A moment bootstrap for the t–J–V model on the square lattice with flux π at n = 2/3

Spin-½ electrons move on an infinite two-dimensional lattice with sites A and B in each cell, and the operators c are projected so that no site is doubly occupied. Each cell's bonds, with the far end's cell offset in brackets, are of two types:
  α: A–B, B–A(1,0), with t = 1
  β: A–A(0,1), with t = 1; B–B(0,1), with t = −1
Each site has four bonds.

  H = Σ_bonds [−t T_ij + V n_i n_j + J(S_i·S_j − (1/4) n_i n_j)],

with T_ij = Σ_σ (c†_iσ c_jσ + h.c.), n_i = n_i↑ + n_i↓ and S_i the spin at i. Here V = 1 and J = 0.3. There are n = 2/3 electrons per site, or 4/3 per cell, and e is the ground-state energy per site. Which families of operators raise the lower bound on e most?

Bounds on e are rounded outwards (lower ones down, upper ones up). Gaps and percentages come from the rounded bounds.

For any operators O_a, the matrix ⟨O_a† O_b⟩ is positive semidefinite. The expectation values (moments) of a ground state averaged over the symmetries of H obey this. So the least energy of all symmetric moments that do, and that have the given density, is a lower bound, which a sum of squares certifies. Symmetries may change signs of c, so within a type a hopping on a bond of opposite t counts with a minus sign. Sites are named by position, so B10 is site B of cell (1,0). The equation of motion
  [c↑(A11), H] = −[c↑(B01) + c↑(A10) + c↑(B11) + c↑(A12)] + 0.925 [n(B01) + n(A10) + n(B11) + n(A12)] c↑(A11) + 0.15([S(B01) + S(A10) + S(B11) + S(A12)]·σ c(A11))↑ + 0.5 n(A11) [c↑(B01) + c↑(A10) + c↑(B11) + c↑(A12)] − (S(A11)·σ [c(B01) + c(A10) + c(B11) + c(A12)])↑
suggests which O to try, with σ the Pauli matrices.

Positive density matrices on single bonds, kept throughout, give e ≥ −0.8667. At that optimum the amplitudes g = ⟨c†_i↑ c_j↑⟩ around a site have Σg² = 4 × 0.1667² ≈ 0.111, within Pauli's limit ⟨n↑⟩(1 − ⟨n↑⟩) = 0.333 × 0.667 ≈ 0.222. Operators are taken from windows: those of radius 0 to 3, counted in bonds, around the site A00 hold 1, 5, 13 and 25 sites. Taking as O every c_i and c†_i in the largest window gives −0.8213. That optimum has Σg² = 4 × 0.161² ≈ 0.104. The site is empty, spin up or spin down with probabilities 0.333, 0.3335 and 0.3335, and Cauchy–Schwarz limits Σg² to 0.333 × 0.3335 ≈ 0.111. With windows of radius 0, 1, 2 and 3 this bound is −0.8667, −0.8667, −0.8343 and −0.8213.

Upper bounds come from trial states. Uncorrelated sites, filled at random, have energy 37/45. A Fermi sea with one fixed spin direction on each site (a net spin of 0.33 per site) gives e ≤ 0.0706. Separate strips holding 7/8 of the bonds, in matrix-product states of bond dimension 120, give e ≤ −0.0333. A gap is the distance from a lower bound to −0.0333, relative to the energy 37/45 + 0.0333 ≈ 0.8555 gained over the uncorrelated sites.

Each round now tries every remaining family and keeps the best. One-site operators fill the window of radius 3, and the others that of radius 2, which has 16 bonds. Here a pair i, j is a bond; l is two bonds from i; ñ_i = n_i − 2/3. Adjoints and all spin components are included. The 5-site ρ is the density matrix of the sites A00 B00 A01 B01 A02. A ground state also has ⟨[H, O]⟩ = 0, which is tried for number-conserving O of low degree whose equation needs no new moments. Each entry is the rise of the rounded lower bound, in percent of the distance 0.7880 from −0.8213 to the upper bound, and 0 stands for anything under 0.05.
family | new moments at first | round 1 | round 2 | round 3 | round 4
{n_i, S_i, c†_i c_j} | 186 | 43.2 | 7.0 | 0 | 0
c_i c_j | 44 | 0 | 1.2 | 0 | 0
ñ_i c_j | 113 | 44.1 | 15.4 | kept | kept
S_i c_j | 168 | 59.4 | kept | kept | kept
S_i S_j | 60 | 2.2 | 0 | 0 | 0
ñ_i ñ_j | 24 | 0 | 0 | 0 | 0
c†_i c_l | 182 | 0 | 0 | 0 | 0
c_i c_l | 111 | 0 | 0 | 0 | 0
S_i c_l | 372 | 0 | 1.0 | 1.0 | kept
S_i S_l | 136 | 0 | 0 | 0 | 0
5-site ρ | 464 | 54.9 | 7.1 | 0.5 | 0.5
⟨[H, O]⟩ = 0 | 0 | no equations | no equations | 0 | 0
Once S_i c_j is in, the gain from c_i c_j grows from 0% to 1.2%. Once S_i c_j is in, the gain from S_i c_l grows from 0% to 1.0%. Most of what 5-site ρ offered in round 1 is also supplied by S_i c_j. Most of what {n_i, S_i, c†_i c_j} offered in round 1 is also supplied by S_i c_j.

In the ladder each row adds to those above it. The last columns are some uncertified means at one optimum. Sums and limits use their unrounded values.
added | moments | largest matrix | seconds for this solve alone | lower bound | gap | T_ij on α | S_i·S_j on α | T_ij on β | S_i·S_j on β | n_i n_j on β | Σg² | its Cauchy–Schwarz limit
bonds only | 7 | 2 | <0.1 | −0.8667 | 97% | 0.667 | −0.250 | 0.667 | −0.250 | 0.333 | 0.111 | 0.111
c_i | 26 | 25 | <0.1 | −0.8213 | 92% | 0.644 | −0.250 | 0.644 | −0.250 | 0.333 | 0.104 | 0.111
S_i c_j | 194 | 57 | 0.2 | −0.3534 | 37% | 0.456 | −0.098 | 0.456 | −0.098 | 0.333 | 0.052 | 0.111
ñ_i c_j | 395 | 89 | 0.3 | −0.2317 | 23% | 0.431 | −0.114 | 0.431 | −0.114 | 0.378 | 0.046 | 0.111
S_i c_l | 1131 | 141 | 3 | −0.2239 | 22% | 0.428 | −0.111 | 0.428 | −0.111 | 0.377 | 0.046 | 0.111
5-site ρ | 1475 | 141 | 4 | −0.2202 | 22% | 0.432 | −0.104 | 0.427 | −0.104 | 0.380 | 0.046 | 0.111

From the bound −0.2202 after round 4, leaving out c_i costs 0.1538; S_i c_j costs 0.1204; ñ_i c_j costs 0.0692; S_i c_l costs 0.0073; 5-site ρ costs 0.0037.

The gap 0.1869 of the best bound splits among the terms of H by the difference of their uncertified means (each T as on the first bond of its type):
term | coefficient per site | mean in the bound | in the best trial state | part of the gap
T_ij on α bonds | −1 | 0.432 | 0.326 | 0.106
S_i·S_j on α bonds | 0.3 | −0.104 | −0.045 | 0.018
n_i n_j on α bonds | 0.925 | 0.378 | 0.404 | 0.024
T_ij on β bonds | −1 | 0.427 | 0.421 | 0.006
S_i·S_j on β bonds | 0.3 | −0.104 | −0.031 | 0.022
n_i n_j on β bonds | 0.925 | 0.380 | 0.392 | 0.011

Result: −0.2202 ≤ e ≤ −0.0333, a gap of 22%. The best mean-field energy found, 0.0706, is too high by 0.1039 to 0.2908.